Blume–Emery–Griffiths model on the strained kagome lattice, with J₁, J₂, J₃, K₁ and D

The infinite strained kagome lattice has sites (1,−1), (1,1) of type A and (2,0) of type B, repeated with periods (4,0) and (2,2), with metric R² = x² + 4y². Each site has a spin S = 0 or ±1, and H = Σ J SᵢSⱼ + Σ K Sᵢ²Sⱼ² + Σ D Sᵢ², counting each pair once, with couplings labelled by symmetry class.

class | R² | example | pairs per site
1 | 4 | (−1,1) to (1,1), A–A | 2/3
2 | 5 | (1,1) to (2,0), A–B | 4/3
3 | 13 | (1,1) to (−2,0), A–B | 4/3

Bound the ground-state energy per site, E₀, for (J₁, J₂, J₃, K₁, D) = (6, −4, 1, 1, 1), (6, −4, 3, 1, −1) and (4, 1, −3, 1, 1).

With spatial averages Q = ⟨S²⟩, C = ⟨SᵢSⱼ⟩ and X = ⟨Sᵢ²Sⱼ²⟩, the energy per site is E = (2/3)J₁C₁ + (4/3)J₂C₂ + (4/3)J₃C₃ + (2/3)K₁X₁ + (2/3)DQ_A + (1/3)DQ_B. An inequality that holds in every state of a small cluster can be averaged over all the cluster's symmetry images. That makes it a linear constraint on these moments in any configuration, periodic or not. Below, a, b, c, … are the values on a cluster's sites, in order, and brackets give the classes of their pairs. Each step adds a constraint that the last optimum violates, and minimizes E again. The steps were picked from a wider search, with the final certificate known.

For (6, −4, 1, 1, 1), E = (2/3)Q_A + (1/3)Q_B + 4C₁ − (16/3)C₂ + (4/3)C₃ + (2/3)X₁. Term by term, E ≥ −32/3 at the moments (Q_A, Q_B, C₁, C₂, C₃, X₁) = (0, 0, −1, 1, −1, 0).
On the pair a (−1,1), b (1,1) [types AA; in class 1], ab + a²b² ≥ 0 in all 3² states, so L₁ = C₁ + X₁ ≥ 0. It was −1 at the last optimum; now linear programming gives E ≥ −10 at (0, 0, −1, 1, −1, 1).
On (−2,0), (1,1) [types BA; in class 3], b² + ab ≥ 0 in all 3² states, so L₂ = Q_A + C₃ ≥ 0. It was −1; now E ≥ −28/3 at (1, 0, −1, 1, −1, 1).
On (2,0), (1,1) [types BA; in class 2], a² − ab ≥ 0 in all 3² states, so L₃ = Q_B − C₂ ≥ 0. It was −1; now E ≥ −9 at (1, 1, −1, 1, −1, 1).
On the triangle a (−1,1), b (1,1), c (0,2) [types AAB; ab in class 1; ac, bc in 2], a² + b² + ab − ac − bc − a²b² ≥ 0 in all 3³ states, so L₄ = 2Q_A + C₁ − 2C₂ − X₁ ≥ 0. It was −2; now E ≥ −17/3 at (1, 1, 0, 1, −1, 0).
On the sites of L₁, −a² − b² + a²b² ≥ −1 in all 3² states, so L₅ = 1 − 2Q_A + X₁ ≥ 0. It was −1; now E ≥ −4 at (1, 0, −1, 0, −1, 1).
On (2,0), (−1,1), (1,1) [types BAA; bc in 1; ac in 2; ab in 3], a² + b² + 2ab + ac + bc ≥ 0 in all 3³ states, so L₆ = Q_A + Q_B + C₁ + C₂ + 2C₃ ≥ 0. It was −2; now E ≥ −19/6 at (3/4, 1, −1/2, 1/4, −3/4, 1/2).
The certificate is E + 19/6 = (7/12)L₁ + (1/3)L₂ + (35/12)L₄ + 3L₅ + (1/2)L₆ + (1/6)(1 − Q_B), in which no term is negative. From above, a search of periodic cells suggests S = 0 where 3x − y ≡ 0, 8 mod 16; S = −1 for 2, 4, 6; otherwise S = +1 (12-site cell). Per cell SᵢSⱼ sums to −4 over 8, 4 over 16 and −12 over 16 pairs, which matches the optimum, so E₀ = −19/6.
Relative to the ordering energy (a uniformly random configuration’s energy minus this one’s), 26/27 + 19/6 = 223/54, the gap went 182%, 165%, 149%, 141%, 61%, 20%, 0, and dropping one constraint reopens it to 12% (L₁), 4.0% (L₂), 141% (L₄), 61% (L₅) or 20% (L₆). For general couplings the multipliers are (2J₁ + 2J₂ − 6J₃ + 6K₁ + 3D)/12 on L₁, (2J₃ + 2K₁ + D − 2J₁ − 2J₂)/3 on L₂, (2J₁ − 6J₂ + 2J₃ − 2K₁ − D)/12 on L₄, (2J₃ − 2J₂ − D)/3 on L₅, (2J₁ + 2J₂ + 2J₃ − 2K₁ − D)/6 on L₆ and (2J₁ + 2J₂ + 2J₃ − 2K₁ − 3D)/6 on (1 − Q_B). Varying D alone, the proof holds for 0 ≤ D ≤ 4/3. Above 4/3 the structure is beaten by S = −1 where x ≡ 0, 5 mod 6; S = +1 for 2, 3; otherwise S = 0 (9-site cell), with moments (2/3, 2/3, −1/3, 1/3, −2/3, 1/3).

For (6, −4, 3, 1, −1), E = −(2/3)Q_A − (1/3)Q_B + 4C₁ − (16/3)C₂ + 4C₃ + (2/3)X₁. With L₁ to L₆, E ≥ −67/9 at (1, 1, −1/3, 1/3, −1, 1).
The certificate is E + 67/9 = (28/9)L₄ + (34/9)L₅ + (8/9)L₆ + (2/9)(1 − Q_A) + (11/9)(1 − Q_B) + (20/9)(1 + C₃). Take S = +1 where x ≡ 0, 1, 2 mod 6; otherwise S = −1 (9-site cell). Per cell SᵢSⱼ sums to −2 over 6, 4 over 12 and −12 over 12 pairs, which matches the optimum, so E₀ = −67/9.
Relative to the ordering energy, −10/27 + 67/9 = 191/27, dropping one constraint reopens the gap to 88% (L₄), 41% (L₅) or 13% (L₆). The simpler choice of S = −1 where x − y ≡ 2 mod 8; S = +1 for 6; otherwise S = 0 (6-site cell) has moments (1/2, 1, 0, 1/2, −1/2, 0), so the certificate's nonzero terms are L₆ = 1, 1 − Q_A = 1/2 and 1 + C₃ = 1/2, and it lies (8/9)·1 + (2/9)·(1/2) + (20/9)·(1/2) = 19/9 above the lower bound.

For (4, 1, −3, 1, 1), E = (2/3)Q_A + (1/3)Q_B + (8/3)C₁ + (4/3)C₂ − 4C₃ + (2/3)X₁. With L₁ to L₆, E ≥ −22/3 at (0, 0, −1, −1, 1, 1).
On the sites of L₂, b² − ab ≥ 0 in all 3² states, so L₇ = Q_A − C₃ ≥ 0. It was −1; now E ≥ −20/3 at (1, 0, −1, −1, 1, 1).
On the sites of L₃, a² + ab ≥ 0 in all 3² states, so L₈ = Q_B + C₂ ≥ 0. It was −1; now E ≥ −19/3 at (1, 1, −1, −1, 1, 1).
On the sites of L₄, a² + b² + ab + ac + bc − a²b² ≥ 0 in all 3³ states, so L₉ = 2Q_A + C₁ + 2C₂ − X₁ ≥ 0. It was −2; now E ≥ −16/3 at (1, 0, −1, 0, 1, 1).
On the sites of L₆, a² + b² − 2ab − ac + bc ≥ 0 in all 3³ states, so L₁₀ = Q_A + Q_B + C₁ − C₂ − 2C₃ ≥ 0. It was −2; now E ≥ −11/3 at (1, 1, −1/3, −1/3, 1, 1).
The certificate is E + 11/3 = 2L₅ + (2/3)L₇ + (4/3)L₉ + (4/3)L₁₀ + (1 − Q_B) + (2/3)(1 − C₃). Take S = −1 where x ≡ 0 mod 3; otherwise S = +1 (9-site cell). Per cell SᵢSⱼ sums to −2 over 6, −4 over 12 and 12 over 12 pairs, which matches the optimum, so E₀ = −11/3.
Relative to the ordering energy, 26/27 + 11/3 = 125/27, the gap went 79%, 65%, 58%, 36%, 0, and dropping one constraint reopens it to 22% (L₅), 7.2% (L₇), 58% (L₉) or 36% (L₁₀). As Q_A = 1 + L₇ − (1 − C₃), and Q_A ≤ 1 always, any configuration within ε of E₀ has 1 − (3/2)ε ≤ Q_A ≤ 1.

The searches whose results were kept took 0.3 s.